Consistent marginals for the chain of Heisenberg dimers with Ising links in a field

Each cell n ∈ ℤ has two spins ½, with Pauli matrices (Xₙ, Yₙ, Zₙ) and (X′ₙ, Y′ₙ, Z′ₙ), and

H = Σₙ [XₙX′ₙ + YₙY′ₙ + ZₙZ′ₙ + 0.25 X′ₙXₙ₊₁ − 0.75 (Zₙ + Z′ₙ)].

Bound the ground-state energy per cell, e, by requiring a cluster's density matrix to look translation invariant.

Gaps and percentages come from the printed, rounded numbers.

On the consecutive sites 1, 1′, 2, 2′, 3 (written 1…3), sharing each term equally among its copies gives

K = (1/2) (X₁X′₁ + X₂X′₂ + Y₁Y′₁ + Y₂Y′₂ + Z₁Z′₁ + Z₂Z′₂) + (1/8) (X′₁X₂ + X′₂X₃) − (1/4) (Z₁ + Z₂ + Z₃) − (3/8) (Z′₁ + Z′₂),

whose translates add up to H. The sectors of K begin at −3.27611 for even parity of the number of steps down from all spins up and −2.782 for odd. So e ≥ −3.2762 (bounds are verified and rounded outwards). Averaged over translations, the true state has the same reduced density matrix (marginal) on sites 1, 1′, 2 and on 2, 2′, 3, and minimizing ⟨K⟩ under that condition raises the bound to −3.00907. To see what matters, each row below requires one more operator to have the same mean on all its copies in the cluster. Each was picked for its gain and simplicity, from up to 13 tried at that step.

operator | copies' means in the previous optimal density matrix | e ≥ | part of the full gain so far
Zₙ | −0.12, −0.12, 0.99 | −3.0134 | 98%

The multipliers of these conditions add terms that cancel between translates. Rounded, they give the certificate

K′ = 0.5 X₁X′₁ + 0.5 X₂X′₂ + 0.5 Y₁Y′₁ + 0.5 Y₂Y′₂ + 0.5 Z₁Z′₁ + 0.5 Z₂Z′₂ + 0.125 X′₁X₂ + 0.125 X′₂X₃ − 0.5 Z₁ − 0.25 Z₂ − 0.375 Z′₁ − 0.375 Z′₂.

The sectors of K′ begin at −3.02831 for even parity and −3.02831 for odd. So e ≥ −3.0284. The last row's −3.0134 uses the multipliers before rounding, and the full −3.00907 uses all the conditions, in separate certificates.

On sites 1…4, equal shares give −3.2061, and equal marginals on 1…3 and on 2…4 give −3.008516.

operator | copies' means in the previous optimal density matrix | e ≥ | part of the full gain so far
Zₙ | −0.09, −0.09, −0.09, 0.99 | −3.0118 | 98%

Rounded, the multipliers of these conditions give

K″ = 0.25 X₁X′₁ + 0.5 X₂X′₂ + 0.25 X₃X′₃ + 0.25 Y₁Y′₁ + 0.5 Y₂Y′₂ + 0.25 Y₃Y′₃ + 0.25 Z₁Z′₁ + 0.5 Z₂Z′₂ + 0.25 Z₃Z′₃ + 0.0625 X′₁X₂ + 0.125 X′₂X₃ + 0.0625 X′₃X₄ − 0.1875 Z₁ − 0.375 Z₂ − 0.1875 Z₃ − 0.1875 Z′₁ − 0.375 Z′₂ − 0.1875 Z′₃.

The sectors of K″ begin at −3.0117 for even parity and −3.0117 for odd. So e ≥ −3.0117. This beats the last row, because rounding has also made the shares of XₙX′ₙ, YₙY′ₙ, ZₙZ′ₙ, X′ₙXₙ₊₁ and Z′ₙ unequal. The full −3.008516 uses all the conditions, in a separate certificate.

Matrix-product states of bond dimension χ give e ≤ −3.008438 (χ = 2) and −3.008463 (χ = 4 to 32). The best product state found has −1.500000, so the correlation energy is about 1.508463. The table's three lower bounds impose no condition, equal means for the terms of H, and equal marginals. The gap from the third to −3.008463 is given relative to the correlation energy.

best cluster tried of each length | states | no condition | terms of H | marginals | gap | time
1, 1′, 2 | 8 | −3.424 | −3.0181 | −3.0181 | 0.64% | 0.3 s
1…2′ | 16 | −3.0169 | −3.0169 | −3.0169 | 0.56% | 0.02 s
1…3 | 32 | −3.2762 | −3.00941 | −3.00907 | 0.040% | 0.03 s
1…3′ | 64 | −3.0127 | −3.00924 | −3.00906 | 0.040% | 0.05 s
1…4 | 128 | −3.2061 | −3.00875 | −3.008516 | 0.0035% | 0.1 s
1…4′ | 256 | −3.0113 | −3.00870 | −3.008516 | 0.0035% | 0.9 s

Hence −3.008516 ≤ e ≤ −3.008463. The lower bound comes from the marginals on sites 1…4′, by a separate certificate that is not printed. On sites 1…4′, operators outside H close 78% of the gap left at −3.00870.

uncertified mean | optimum on 5 spins | on 8 | trial state
XₙX′ₙ | −1.000 | −1.000 | −1.000
YₙY′ₙ | −0.995 | −0.995 | −0.995
ZₙZ′ₙ | −0.994 | −0.995 | −0.995
X′ₙXₙ₊₁ | −0.075 | −0.069 | −0.068
Zₙ | 0.001 | 0.001 | 0.001
Z′ₙ | 0.001 | 0.001 | 0.001

The optimum has entropy 1.00 bits on sites 1…3 but 1.01 on 1, 1′, 2, a drop that no translation-invariant state can have. On 1…4′ the drop is 0.026 bits.

With coefficient g on O = Zₙ + Z′ₙ, equal marginals within sites 1…4 and freshly optimized trial states with χ ≤ 16 give:

g | e ≥ | e ≤ | product state | gap | ⟨O⟩ at the optimum | in the trial state
−0.375 | −3.008005 | −3.007963 | −1.312500 | 0.0025% | 0.001 | 0.001
−0.75 | −3.008516 | −3.008463 | −1.500000 | 0.0035% | 0.002 | 0.002
−1.125 | −3.009732 | −3.009641 | −1.812500 | 0.0076% | 0.005 | 0.005
−1.5 | −3.01319 | −3.01290 | −2.25000 | 0.038% | 0.017 | 0.016
−2.25 | −3.52408 | −3.52343 | −3.50000 | 2.8% | 1.924 | 1.932